Weighted clusters for the spin-1 Heisenberg model with single-ion anisotropy on a six-coordinated tetragonal net, J = (0.4, 1, 1), Δ = 1, D = 4

Spins 1 sit on an infinite six-coordinated tetragonal net. Its 3D cell has four sites (A1 to A4), and A4(0,1,−1) is A4 shifted by (0,1,−1) cells. Each cell's twelve bonds form three symmetry classes:
class 1, J₁ = 0.4: A1–A3, A1–A4(0,1,−1), A2–A3(0,−1,−1), A2–A4 (making chains)
class 2, J₂ = 1: A1–A2, A1–A2(1,1,0), A3–A4, A3–A4(−1,1,0) (making chains)
class 3, J₃ = 1: A1–A1(0,0,1), A2–A2(0,0,1), A3–A3(0,0,1), A4–A4(0,0,1) (making chains)
H = Σ J (SˣᵢSˣⱼ + SʸᵢSʸⱼ + Δ SᶻᵢSᶻⱼ) + D Σ (Sᶻᵢ)² counts each bond once, with Δ = 1, D = 4 and ħ = 1. Bound the ground-state energy per site, e.

Bounds are rounded outwards (lower ones down, upper ones up). Unless stated otherwise, gaps and percentages come from the printed numbers.

Let t₁, t₂, t₃ be the means of ⟨SˣSˣ + SʸSʸ⟩ over each class, z₁, z₂, z₃ those of ⟨SᶻSᶻ⟩ over each class and q that of ⟨(Sᶻ)²⟩ over the sites. Then e = 0.4 t₁ + t₂ + t₃ + 0.4 z₁ + z₂ + z₃ + 4q. One bond splits by its total Sᶻ, with levels −0.8, 0.4, −0.4, −0.4, 0.4, 0.4 in class 1; −2, 1, −1, −1, 1, 1 in classes 2 and 3. (Sᶻ)² is 0 or 1. Term by term, e ≥ −0.8 − 2 × 2 = −4.8000.

Any state bounds e from above. These repeat a unit along the given cell vectors, perhaps with commuting or disjoint gates on top, so that interval arithmetic can evaluate them on the infinite lattice.
optimized unit | repeated by | e ≤
eight unentangled spins | (1,0,0) (0,1,0) (0,0,2) | −0.8166
two 8-site clusters | (1,1,0) (1,0,−2) (1,−1,0) | −0.9223
two 8-site clusters joined by four 3-site and two 2-site gates | (1,0,0) (0,1,2) (0,1,−2) | −0.9693

For Anderson's cluster bound, spread one cell's total couplings, 1.6 for t₁, 4 for t₂, 4 for t₃, 1.6 for z₁, 4 for z₂, 4 for z₃ and 16 for q, over the matching terms in a cluster, to make an operator W. Averaged over its symmetry copies, ⟨W⟩ = 4e in the ground state, so e ≥ λ/4 for its lowest eigenvalue λ. The weights can be tuned, and other terms added with weights that cancel over equivalent places, since neither changes that average. These are four of 21 clusters tried with tuned weights, each the best trade-off of bound and simplicity in its size range, except III, picked as a weaker contrast:
I, a square with two of its 16 neighbours: A1, A2, A2(0,0,1), A1(0,0,1), A3, A4
II, A1 with its six neighbours: A1, A3, A4(0,1,−1), A1(0,0,1), A1(0,0,−1), A2, A2(1,1,0)
III, A1 with four of its six neighbours and two further sites: A1, A3, A4(0,1,−1), A1(0,0,1), A1(0,0,−1), A4, A3(1,0,−1)
IV, A1 with its six neighbours and two further sites: A1, A3, A4(0,1,−1), A1(0,0,1), A1(0,0,−1), A2, A2(1,1,0), A3(0,0,1), A4(0,1,−2)

The table has certified lower bounds on e, with the number of free weights in brackets. The gap is from a row's best bound to the best trial state's energy, relative to 3.6360, that state's depth below the infinite-temperature energy 8/3.
cluster | sites | bonds by class | equal weights | tuned weights | added pair terms | added three-site terms | gap | seconds
I | 6 | 2+3+2 | −1.5659 | −1.4101 (6) | −1.4092 (8) | −1.4087 (22) | 12% | 0.5
II | 7 | 2+2+2 | −1.5910 | −1.2231 (3) | −1.2231 (6) | none free | 7.0% | 0.5
III | 7 | 2+2+2 | −1.8361 | −1.7496 (3) | none free | none free | 21% | 0.3
IV | 9 | 4+2+4 | −1.5806 | −1.2053 (8) | −1.1842 (16) | not run | 5.9% | 9
On IV, tuned weights close 61% of the gap from −1.5806 and added pair terms 3.5%. The 6 sites of I beat the 7 of III by 0.3409.

Number the sites of IV from 1 to 9. Each row's terms share its weight evenly.
for | terms | equal weight | mean in a ground state of that W | tuned weight
t₁ | 1–2, 1–3 | 0.8 | −0.481 | 1.3
t₁ | 4–8, 5–9 | 0.8 | −0.587 | 0.3
t₂ | 1–6, 1–7 | 4 | −1.117 | 4
t₃ | 1–4, 1–5 | 2 | −0.785 | 3.8
t₃ | 2–8, 3–9 | 2 | −1.054 | 0.2
z₁ | 1–2, 1–3 | 0.8 | −0.016 | 2.1
z₁ | 4–8, 5–9 | 0.8 | −0.034 | −0.5
z₂ | 1–6, 1–7 | 4 | −0.170 | 4
z₃ | 1–4, 1–5 | 2 | −0.052 | 4.1
z₃ | 2–8, 3–9 | 2 | −0.157 | −0.1
q | 1 | 16/9 | 0.462 | 10.1
q | 2, 3 | 32/9 | 0.197 | 0.8
q | 4, 5 | 32/9 | 0.156 | 2.6
q | 6, 7 | 32/9 | 0.286 | 2.4
q | 8, 9 | 32/9 | 0.203 | 0.1
Equal weights let q be 0.156 on site 4 but 0.462 on the equivalent site 1. Tuning gives these two terms the weights 1.3 and 10, and both means become 0.294 in a mixture of the tuned W's lowest states. For total Sᶻ = 0, 1, 2, 3, 4, W's lowest levels are −4.8235, −4.7853, −4.6696, −4.4325, −3.9937, and no other sector goes below the least of them. With these rounded weights, interval Cholesky factorization proves W ≥ −4.8235, so e ≥ −1.2059. The table's −1.2053 comes from a separate certificate, with the weights tuned to seven decimals.

That optimum still tells apart operators that the lattice makes equivalent. Added terms equalize the sets (a), (b) and (c) in turn, each the best of up to four tried, using three of the eight further free weights.
set | added terms | mean just before its turn | weight
(a) | SˣSˣ + SʸSʸ on 1–8, 1–9 | 0.700 | −1.07
(a) | SˣSˣ + SʸSʸ on 2–5, 3–4 | 0.878 | 1.07
(b) | Sᶻ₁Sᶻ₈, Sᶻ₁Sᶻ₉ | −0.001 | −1.27
(b) | Sᶻ₃Sᶻ₄, Sᶻ₂Sᶻ₅ | 0.013 | 1.27
(c) | (Sᶻ₁)²(Sᶻ₈)², (Sᶻ₁)²(Sᶻ₉)² | 0.086 | 0.67
(c) | (Sᶻ₃)²(Sᶻ₄)², (Sᶻ₂)²(Sᶻ₅)² | 0.079 | −0.67
The 15 earlier weights are now 2.04, −0.44, 4, 4.07, −0.07, 0.8, 0.8, 4, 3.86, 0.14, 11.36, 0.5, 1.46, 2.66, 0.02. With this rounding, W ≥ −4.7371, so e ≥ −1.1843, a gain of 0.0216. With unrounded weights, the three steps bring 84%, 13% and 3% of the gain. The table's −1.1842 comes from a separate certificate, with all 16 free weights tuned to seven decimals.

The best lower bound is the table's entry for IV with added pair terms, whose certificate isn't printed. So −1.1842 ≤ e ≤ −0.9693, which is 0.1527 to 0.3676 below the unentangled state's −0.8166.
uncertified mean | optimum of cluster IV | best trial state | difference × coefficient in e
t₁ | −0.8001 | −0.7711 | 0.0116
t₂ | −0.9451 | −0.8698 | 0.0753
t₃ | −0.9528 | −0.9006 | 0.0522
z₁ | −0.0240 | −0.0026 | 0.0086
z₂ | −0.0594 | −0.0372 | 0.0222
z₃ | −0.0619 | −0.0489 | 0.0130
q | 0.2912 | 0.2992 | 0.0320
The last column adds up to 0.2149, which is cluster IV's gap.

Retuning cluster II, without added terms, at other values of D gives these bounds, beside some of its uncertified means:
D | e ≥ | q
1 | −2.3497 | 0.46
2 | −1.9193 | 0.40
3 | −1.5433 | 0.35
5 | −0.9607 | 0.23
6 | −0.7557 | 0.18
8 | −0.4906 | 0.10
Used as a trial state at another D, the original ground state has energy e + (q)(D − 4), which can't be below that row's bound. Since e ≤ −0.9693, D = 8 gives q ≥ (−0.4906 + 0.9693)/4 ≥ 0.119 and D = 1 gives q ≤ (−2.3497 + 0.9693)/(−3) ≤ 0.461.